Anticommutators of three-fermion operators for the Hubbard model on an infinite chain of period four

The number of electrons is free. h is the hopping below for each spin, plus U(n↑ − ½)(n↓ − ½) on each site of one cell. H is the sum of h over all shifts of the site numbers by multiples of 4. Enclose the ground-state energy per cell, e₀, for
  (a) the hopping (−2c₁†c₂ − 4c₂†c₃ − 4c₃†c₄ − 3c₄†c₅ + h.c.), with U = 32, 32, 32, 16 site by site
  (b) the hopping (−2c₁†c₂ − 3c₂†c₃ − 3c₃†c₄ − 4c₄†c₅ + h.c.), with U = 16
  (c) the hopping (−2c₁†c₂ − 3c₂†c₃ − c₃†c₄ − 3c₄†c₅ + h.c.), with U = 24, 8, 24, 8 site by site
  (d) the hopping (−4c₁†c₂ − 2c₂†c₃ − c₃†c₄ − 2c₄†c₅ + h.c.), with U = 24, 8, 24, 24 site by site

Bounds are rounded outwards (lower ones down, upper ones up). Percentages come from the rounded numbers as printed.

(a) For the annihilator χ of one site and spin, let ζ = 2n − 1 for the opposite spin there. Let η be (U/8)ζχ plus each neighbour's annihilator times a share of that bond's hopping. Then η†η + ηη† is the number r², the sum of the squared coefficients. With A = rχ + η and B = rχ − η, A†A + BB† = 2r(r + K), where K is the site's shares of the bonds plus half its interaction. So K ≥ −r. Take, for one translate of each site,
  at c₅, η = 4ζc₅ − 2c₄ − c₆, r² = 16 + 4 + 1 = 21
  at c₂, η = 4ζc₂ − c₁ − 2c₃, r² = 16 + 1 + 4 = 21
  at c₃, η = 4ζc₃ − 2c₂ − (5/2)c₄, r² = 16 + 4 + 25/4 = 105/4
  at c₄, η = 2ζc₄ − (3/2)c₃ − c₅, r² = 4 + 9/4 + 1 = 29/4
Each bond's two shares add up to its hopping, so H is the sum of the K over sites and spins, and e₀ ≥ −2(√21 + √21 + √105/2 + √29/2) = −4√21 − √29 − √105 ≥ −33.9625.

For an upper bound, use a product of dimers, between which hopping has mean 0. A dimer with hopping t and repulsions U and U′ has the ground-state energy −√(4t² + (U + U′)²/16), and a lone electron has −U/4. Take the dimers 2–3 and 4–5 in every cell. Then e₀ ≤ −√(64 + 256) − √(36 + 144) = −14√5 ≤ −31.3049.

Hence −33.9625 ≤ e₀ ≤ −31.3049, a gap of 80% of the trial energy's depth below the level of separate atoms (at −28).

(b) Take, for one translate of each site,
  at c₅, η = 2ζc₅ − 2c₄ − c₆, r² = 4 + 4 + 1 = 9
  at c₂, η = 2ζc₂ − c₁ − (3/2)c₃, r² = 4 + 1 + 9/4 = 29/4
  at c₃, η = 2ζc₃ − (3/2)c₂ − (3/2)c₄, r² = 4 + 9/4 + 9/4 = 17/2
  at c₄, η = 2ζc₄ − (3/2)c₃ − 2c₅, r² = 4 + 9/4 + 4 = 41/4
So e₀ ≥ −2(3 + √29/2 + √34/2 + √41/2) = −6 − √29 − √34 − √41 ≥ −23.6193.

Take the dimers 2–3 and 4–5 in every cell. Then e₀ ≤ −√(36 + 64) − √(64 + 64) = −10 − 8√2 ≤ −21.3137.

Hence −23.6193 ≤ e₀ ≤ −21.3137, a gap of 43% of the trial energy's depth below the level of separate atoms (at −16).

(c) Take, for one translate of each site,
  at c₅, η = 3ζc₅ − (5/2)c₄ − (3/2)c₆, r² = 9 + 25/4 + 9/4 = 35/2
  at c₂, η = ζc₂ − (1/2)c₁ − c₃, r² = 1 + 1/4 + 1 = 9/4
  at c₃, η = 3ζc₃ − 2c₂ − c₄, r² = 9 + 4 + 1 = 14
  at c₄, η = ζc₄ − (1/2)c₅, r² = 1 + 1/4 = 5/4
So e₀ ≥ −2(√70/2 + 3/2 + √14 + √5/2) = −3 − √5 − 2√14 − √70 ≥ −21.0860.

Take the dimers 2–3 and 4–5 in every cell. Then e₀ ≤ −√(36 + 64) − √(36 + 64) = −20.

Hence −21.0860 ≤ e₀ ≤ −20, a gap of 27% of the trial energy's depth below the level of separate atoms (at −16).

(d) Take, for one translate of each site,
  at c₅, η = 3ζc₅ − c₄ − 3c₆, r² = 9 + 1 + 9 = 19
  at c₂, η = ζc₂ − c₁ − (1/2)c₃, r² = 1 + 1 + 1/4 = 9/4
  at c₃, η = 3ζc₃ − (3/2)c₂ − (1/2)c₄, r² = 9 + 9/4 + 1/4 = 23/2
  at c₄, η = 3ζc₄ − (1/2)c₃ − c₅, r² = 9 + 1/4 + 1 = 41/4
So e₀ ≥ −2(√19 + 3/2 + √46/2 + √41/2) = −3 − 2√19 − √41 − √46 ≥ −24.9033.

Take the dimers 1–2 and 3–4 in every cell. Then e₀ ≤ −√(64 + 64) − √(4 + 144) = −8√2 − 2√37 ≤ −23.4792.

Hence −24.9033 ≤ e₀ ≤ −23.4792, a gap of 41% of the trial energy's depth below the level of separate atoms (at −20).